Stability against breakup of a biexciton on an ionized donor with hole mass 3 and electron mass 1 in a plane

Five point charges move in a continuous plane, with H = Σ pᵢ²/2mᵢ + Σᵢ<ⱼ qᵢqⱼ/rᵢⱼ and ħ = 1. Particles 1 to 5 have charges +1, +1, +1, −1, −1 and masses ∞, 3, 3, 1, 1. E is the bottom of the spectrum, with identical particles symmetric in space. Labels such as 14 name groups of particles. Is there a bound state, and by how much?

All bounds are rounded outwards (lower ones down, upper ones up). Percentages come from the printed numbers and, except the first trial function's, are rounded down.

By the HVZ theorem the continuum starts at the lowest breakup into two fragments. A trial energy proves binding only against lower bounds on those. A fragment with no attraction counts as 0, and a pair with attraction −g/r and ν = 1/mᵢ + 1/mⱼ has −2g²/ν. Triples are bounded below by a verified local energy (Barta) or by their pairs, and quadruples by a splitting into triples. Upper bounds come from Gaussians or from their own breakups. Rounded outwards:
14, 15: g = 1, ν = 1, energy −2
24, 25, 34, 35: g = 1, ν = 4/3, energy −1.5
124, 125, 134, 135: [−2.1627, −2.1407], at least 7.0% below its pair 14
145: [−2.2576, −2.2402], at least 12% below its pair 14
234, 235: [−1.7412, −1.7306], at least 15% below its pair 24
245, 345: [−1.6876, −1.6706], at least 11% below its pair 24
1234, 1235: [−2.7004, −2.1407]
1245, 1345: [−5.1308, −4.0107]
2345: [−3.9745, −3.3418]

The breakups, up to symmetry, are:
fragments | their charges | energy
1245 + 3 | 0, +1 | [−5.1308, −4.0107]
234 + 15 | +1, 0 | [−3.7412, −3.7306]
124 + 35 | +1, 0 | [−3.6627, −3.6407]
2345 + 1 | 0, +1 | [−3.9745, −3.3418]
145 + 23 | −1, +2 | [−2.2576, −2.2402]
1234 + 5 | +2, −1 | [−2.7004, −2.1407]
245 + 13 | −1, +2 | [−1.6876, −1.6706]
123 + 45 | +3, −2 | 0
The lowest is 1245 + 3.

A first trial function is exp(−Σ aᵢⱼrᵢⱼ²), with a₁₄ = a₁₅ = 0.68, a₂₄ = a₂₅ = a₃₄ = a₃₅ = 0.16 and the rest zero. Its kinetic energy is Σaν ≈ (2 × 0.68 × 1 + 4 × 0.16 × 4/3) ≈ 2.21. Each ⟨1/r⟩ is √(2π/Ω), where Ω is the pair's resistance in a network of conductances aᵢⱼ: Ω₁₂ = Ω₁₃ = 3.860, Ω₁₄ = Ω₁₅ = 1.235, Ω₂₃ = 6.250, Ω₂₄ = Ω₂₅ = Ω₃₄ = Ω₃₅ = 3.625, Ω₄₅ = 2.000. The potential energy is 2 × 1.276 − 2 × 2.256 + 1.003 − 4 × 1.317 + 1.772 ≈ −4.45. The total, about −2.24, is 56% short of −5.1308.

Sums of such Gaussians, symmetrized and with every aᵢⱼ locally optimized as a random search adds terms, under a growing cap on their widths, give in ball arithmetic the upper bounds U. Margins are relative, and rounded down.
Gaussians | U | margin below −5.1308 | below −4.0107 (no proof) | seconds
1 | −3.02 | −41.2% | −24.8% | 0.02
4 | −3.96 | −22.9% | −1.27% | 0.09
12 | −4.29 | −16.4% | 6.96% | 0.4
35 | −4.4044 | −14.2% | 9.81% | 1.3
100 | −4.4260 | −13.8% | 10.3% | 4.9
300 | −4.4294 | −13.7% | 10.4% | 34

The best U is 0.42 below the fragments' own upper bound, but two upper bounds prove nothing. Binding stays unproved until 1245 + 3 can be shown to lie above −4.4294. A separate splitting of H into triples gives E ≥ −6.891, so the binding energy is at most 2.89.

In the last trial state (⟨1/r⟩ is rounded so as to raise the energy, and ⟨r⟩ is uncertified):
pairs | qᵢqⱼ | ⟨1/r⟩ | ⟨r⟩ | ⟨r⟩ of the pair alone
12, 13 | +1 | 1.4546 | 0.935 | –
14, 15 | −1 | 3.0883 | 0.651 | 0.500
23 | +1 | 1.0829 | 1.28 | –
24, 25, 34, 35 | −1 | 2.0879 | 0.930 | 0.667
45 | +1 | 1.6778 | 0.934 | –